The kinetic energy of triplet BC⁺ from energy bounds alone

BC⁺ has a bond of 1.52 Å, with z pointing from B to C. Ĥ is the Coulomb Hamiltonian of 6 electrons (4 more are frozen) in 8 orbitals: 3σ² 4σ² 1π² of Hartree–Fock (ROHF) in cc-pVTZ, and the 4 virtual combinations closest to the STO-3G space. Its rounded integrals define a finite-basis problem, not the continuum one. Energies are in mEh, with totals counted from E(ROHF) = −61.916 Eh. The spin-averaged Fock levels are 3σ −1190 (62% on C), 4σ −751 (52% on C), 1π −495 (72% on C), 5σ −341 (61% on B), 2π −101 (72% on B) and 6σ 362 (53% on B). Percentages are uncertified weights of orbitals on atoms and, below, of vectors in excitations i → a of the ROHF determinant (only the largest are listed).

ψ is the lowest of 384 ³A₂ states (in C₂v), and A is the kinetic energy, ½Σp² over the 6 active electrons (in Eh). Operators are projected on these states. Enclose ⟨A⟩ in ψ from the concavity of the lowest energy of Ĥ + λA, using a sharp floor under the second level and these trial states, found anew at each λ in fixed orbitals: configuration interaction truncated by excitation rank. Bounds are rounded outwards. Widths are taken from the printed bounds; other table entries, intermediate steps and diagnostics use unrounded values.

As exceptions, the worked example's bounds on ⟨A⟩, its δ, each λ* and ratios quoted in the text come from the printed numbers. The Ritz bound U is rounded up, and Temple's L down.

Shell by shell, ROHF gives 2×1.486 (3σ) + 2×1.402 (4σ) + 2×1.104 (1π) ≈ 7.98. A's spectrum lies between A₋ = 6.29 and A₊ = 12.5. With ψ as a trial state, the lowest ³A₂ level of Ĥ + λ(A − 7.98) obeys E₀(λ) ≤ E₀(0) + λ(⟨A⟩ − 7.98). So ⟨A⟩ is enclosed by a Ritz bound U ≥ E₀(0) and Temple's L = E − σ²/(β − E) ≤ E₀(±λ), where E and σ are a trial state's mean energy and spread. β is the second level (at λ = 0, 87% 4σ → 5σ) rounded down, and is proved by an untimed Cholesky factorization after lifting the lowest state. λ is in mEh per Eh.

CISDTQ (349 functions) has U = −145.69. At λ = 100, L = −157.477 − 19.289²/(−66 + 157.477) ≈ −161.55, so ⟨A⟩ ≥ 7.98 + (−161.55 + 145.69)/100 ≈ 7.82. At λ = −100, L = −148.014 − 32.741²/(−53 + 148.014) ≈ −159.30, so ⟨A⟩ ≤ 7.98 + (−145.69 + 159.30)/100 ≈ 8.12.
λ | E | σ | β | L | ⟨A⟩
−200 | −173.08 | 35.2 | −77 | −186.01 | ≤ 8.19
−100 | −148.01 | 32.7 | −53 | −159.30 | ≤ 8.12
−50 | −144.72 | 29.7 | −50 | −154.05 | ≤ 8.15
−20 | −144.85 | 27.6 | −51 | −152.99 | ≤ 8.35
0 | −145.70 | 26.2 | −52 | −153.03 | –
20 | −147.09 | 24.8 | −54 | −153.68 | ≥ 7.58
50 | −150.14 | 22.6 | −58 | −155.69 | ≥ 7.78
100 | −157.48 | 19.3 | −66 | −161.55 | ≥ 7.82
200 | −179.27 | 15.0 | −90 | −181.80 | ≥ 7.79

Summed over excited states, the uncertified curvature −E₀″(0) is χ = 2×0.143²/312 (36% 4σ² → 5σ²) + 2×0.153²/394 (27% 1π → 2π) + 2×0.167²/470 (55% 4σ 1π → 5σ 2π) + 2×0.207²/834 (18% 4σ 1π² → 5σ 2π²) + … ≈ 0.00139. If the uncertainty δ = U − L(0) = 7.34 and χ stayed constant, ±λ would give a width of 2δ/λ + χλ, which is least, 0.29, at λ* = √(14.68/0.00139) ≈ 100. Of the actual 0.30, rounding aside, about 50% comes from the errors of L, 48% from curvature and the rest from the error of U.

For each trial space, trying round λ in a range set by λ*, the excitation gap and A's spread, and with the width in units of 0.0581, the distance from ROHF's 7.9833 to the uncertified true 7.9252:
trial | dimension | ms each | δ | λ* | best λ tried | lower | upper | width
ROHF | 1 | <0.1 | no bound, as E > β | – | – | – | – | –
CIS | 15 | 0.1 | no bound, as E > β | – | – | – | – | –
CISD | 85 | 0.3 | 300 | 660 | ±200 | 6.4 | 10.3 | 67
CISDT | 227 | 1 | 110 | 400 | ±200 | 7.1 | 8.6 | 26
CISDTQ | 349 | 3 | 7.3 | 100 | ±100 | 7.82 | 8.12 | 5.2
CISDTQ5 | 383 | 4 | 0.32 | 21 | ±20 | 7.892 | 7.953 | 1.0

From CISDTQ to CISDTQ5, δ shrinks 23-fold and the width 4.9-fold. The ROHF value, 7.9833, is first excluded by CISDTQ5, and that proves that correlation in this space lowers ⟨A⟩ by 0.030 to 0.092 Eh. Of the uncertified shift, −0.0581, changes of occupation (chiefly 3σ −0.043, 4σ −0.370, 1π −0.053, 5σ +0.351 and 2π +0.092) supply 0.0218. The other −0.0799 is off-diagonal, A_pq times the density matrix, with its largest terms from 4σ–6σ (2×0.362×(−0.0966) ≈ −0.070), 1π–2π (4×0.274×0.0171 ≈ 0.019) and 3σ–5σ (2×0.0691×(−0.131) ≈ −0.018).

Varying B–C, with new orbitals but λ kept near its best value above, CISDTQ5 gives:
B–C | ROHF value | β − U | δ | λ | lower | upper
1.30 Å | 8.449 | 82 | 0.096 | ±10 | 8.507 | 8.540
1.52 Å | 7.983 | 94 | 0.32 | ±20 | 7.892 | 7.953
1.80 Å | 7.893 | 104 | 0.18 | 20, −10 | 7.677 | 7.729
2.10 Å | 7.897 | 109 | 0.040 | ±10 | 7.752 | 7.780
2.40 Å | 7.903 | 125 | 0.0062 | ±10 | 7.856 | 7.870

So ⟨A⟩ is lower at 1.80 Å than at any other value shown.